A correlation in the repulsive lattice gas on the square–octagon lattice with two types of bond

The infinite square–octagon lattice has sites A, B, C and D in each cell (x,y). With a bare letter meaning cell 0, the bonds of type 1 are the translates of A–B, A–C, A–D(0,−1), B–D and C–D; those of type 2 are the translates of B–C(−1,0). Each site holds n = 0 or 1 particles. The Boltzmann weight has a factor (1/2)^(nᵢnⱼ) for each bond of type 1, (1/4)^(nᵢnⱼ) for each bond of type 2 and 2^nᵢ for each site. Bound ⟨nᵢnⱼ⟩ on sites B and C, averaged over the lattice's symmetries, in any periodic Gibbs state.

Bounds are rounded outwards (lower ones down, upper ones up), and the gaps between them come from the printed numbers.

Averaging over lattice symmetries keeps a state Gibbs. In a Gibbs state any finite set of free sites has Boltzmann probabilities given its boundary (the Dobrushin–Lanford–Ruelle equations), but the boundary's distribution is unknown. So any quantity's average lies between its least and greatest conditional mean, and terms that average to zero by symmetry may be added to it first. The tables give these conditional means, with one boundary state for each distinct row of means, and in each ⟨X⟩ is the wanted average.

Let site 0 = A be free, with the boundary 1 = B, 2 = C, 3 = D(0,−1). Take X = n₁n₂.
boundary | odds 0:1 | X
000 | 1:2 | 0
110 | 2:1 | 1
X is least at 000, so ⟨X⟩ ≥ 0. X is greatest at 110, so ⟨X⟩ ≤ 1.

Let sites 0 = A and 1 = B be free, with the boundary 2 = C, 3 = D(0,−1), 4 = D, 5 = C(−1,0). Take X = n₁n₂, Y = n₂, V = n₅ and W = n₁. By symmetry ⟨Y⟩ = ⟨V⟩ and ⟨W⟩ = ⟨Y⟩.
boundary | odds 00:01:10:11 | X | Y | V | W | X − (1/24)(Y − V) + (1/8)(W − Y) | X − (3/19)(Y − V) + (10/21)(W − Y)
0000 | 1:2:2:2 | 0 | 0 | 0 | 4/7 | 0.071 | 0.272
0001 | 2:1:4:1 | 0 | 0 | 1 | 1/4 | 0.073 | 0.277
0010 | 1:1:2:1 | 0 | 0 | 0 | 2/5 | 1/20 | 0.190
0011 | 4:1:8:1 | 0 | 0 | 1 | 1/7 | 0.060 | 0.226
0100 | 1:2:1:1 | 0 | 0 | 0 | 3/5 | 0.075 | 0.286
0101 | 4:2:4:1 | 0 | 0 | 1 | 3/11 | 0.076 | 0.288
0110 | 2:2:2:1 | 0 | 0 | 0 | 3/7 | 0.054 | 0.204
0111 | 8:2:8:1 | 0 | 0 | 1 | 3/19 | 0.061 | 0.233
1000 | 1:2:1:1 | 3/5 | 1 | 0 | 3/5 | 0.508 | 0.252
1001 | 4:2:4:1 | 3/11 | 1 | 1 | 3/11 | 0.182 | −0.074
1010 | 2:2:2:1 | 3/7 | 1 | 0 | 3/7 | 0.315 | −0.001
1011 | 8:2:8:1 | 3/19 | 1 | 1 | 3/19 | 0.053 | −0.243
1100 | 2:4:1:1 | 5/8 | 1 | 0 | 5/8 | 0.536 | 307/1064
1101 | 8:4:4:1 | 5/17 | 1 | 1 | 5/17 | 0.206 | −0.042
1110 | 4:4:2:1 | 5/11 | 1 | 0 | 5/11 | 0.345 | 0.037
1111 | 16:4:8:1 | 5/29 | 1 | 1 | 5/29 | 0.069 | −0.222
X − (1/24)(Y − V) + (1/8)(W − Y) is least at 0010, so ⟨X⟩ ≥ 1/20. X − (3/19)(Y − V) + (10/21)(W − Y) is greatest at 1100, so ⟨X⟩ ≤ 307/1064.

Let sites 0 = A, 1 = B and 2 = C be free, with the boundary 3 = D(0,−1), 4 = D, 5 = C(−1,0), 6 = B(1,0). Take X = n₁n₂, Y = (n₁ + n₂)/2 and V = (n₅ + n₆)/2. By symmetry ⟨Y⟩ = ⟨V⟩.
boundary | odds 000:001:010:011:100:101:110:111 | X | Y | V | X − (3/17)(Y − V) | X − (5/22)(Y − V)
0000 | 1:2:2:4:2:2:2:2 | 6/17 | 10/17 | 0 | 0.249 | 0.219
0001 | 2:1:4:2:4:1:4:1 | 3/19 | 8/19 | 1/2 | 0.172 | 0.176
0011 | 8:4:4:2:16:4:4:1 | 3/43 | 11/43 | 1 | 0.201 | 0.239
0100 | 2:2:2:2:4:2:2:1 | 3/17 | 7/17 | 0 | 0.104 | 0.083
0101 | 8:2:8:2:16:2:8:1 | 3/47 | 13/47 | 1/2 | 165/1598 | 0.115
0111 | 32:8:8:2:64:8:8:1 | 3/131 | 19/131 | 1 | 0.174 | 0.217
1000 | 1:2:2:4:1:1:1:1 | 5/13 | 8/13 | 0 | 0.276 | 0.245
1001 | 4:2:8:4:4:1:4:1 | 5/28 | 25/56 | 1/2 | 0.188 | 0.191
1011 | 16:8:8:4:16:4:4:1 | 5/61 | 17/61 | 1 | 0.209 | 15/61
1100 | 4:4:4:4:4:2:2:1 | 1/5 | 11/25 | 0 | 0.122 | 0.100
1101 | 16:4:16:4:16:2:8:1 | 5/67 | 20/67 | 1/2 | 0.110 | 0.120
1111 | 64:16:16:4:64:8:8:1 | 5/181 | 29/181 | 1 | 0.176 | 0.218
X − (3/17)(Y − V) is least at 0101, so ⟨X⟩ ≥ 165/1598. X − (5/22)(Y − V) is greatest at 1011, so ⟨X⟩ ≤ 15/61.

Using every such identity gives a linear program for the boundary states' probabilities. Each row below adds one set of free sites, which replaces any that it contains. Gaps are relative to |⟨nᵢnⱼ⟩|, which is 0.176 at the last row's midpoint.
region added | unknowns | ⟨nᵢnⱼ⟩ ≥ | ⟨nᵢnⱼ⟩ ≤ | gap | time
each single site | 12 | 0.000 | 0.416 | 236% | 0.02 s
D(0,−1), A | 13 | 0.000 | 0.413 | 235% | 0.01 s
C(−1,0), B | 14 | 0.000 | 0.406 | 231% | 0.01 s
A, B | 30 | 0.091 | 0.225 | 76% | 0.02 s
A, B, C | 26 | 0.152 | 0.200 | 27% | 0.02 s
A, B, D | 38 | 0.153 | 0.200 | 27% | 0.04 s
A, B, C, D | 23 | 0.153 | 0.200 | 27% | 0.02 s
A, B, C, D, A(0,1) | 27 | 0.155 | 0.197 | 24% | 0.02 s
B(0,−1), C(0,−1), D(0,−1), A, B, C | 51 | 0.155 | 0.196 | 23% | 0.05 s
A, B, C, D, A(0,1), B(0,1), C(0,1) | 47 | 0.155 | 0.196 | 23% | 0.04 s

In row 10, the range is [0.044, 0.311] from one region and its own symmetries alone, [0.155, 0.197] with identities between single sites and [0.155, 0.196] with those between pairs. The largest shifts, in total variation, that each neighbour alone can cause in a site's distribution sum to as much as 2×1/6 + 1/3 ≈ 0.667, so Dobrushin's criterion proves the Gibbs state unique. With the weight (1/2)^(nᵢnⱼ) changed to w^(nᵢnⱼ), row 10 gives [0.156, 0.194] at w = 1/5, [0.151, 0.189] at w = 1/3, [0.169, 0.215] at w = 2/3 and [0.187, 0.237] at w = 4/5.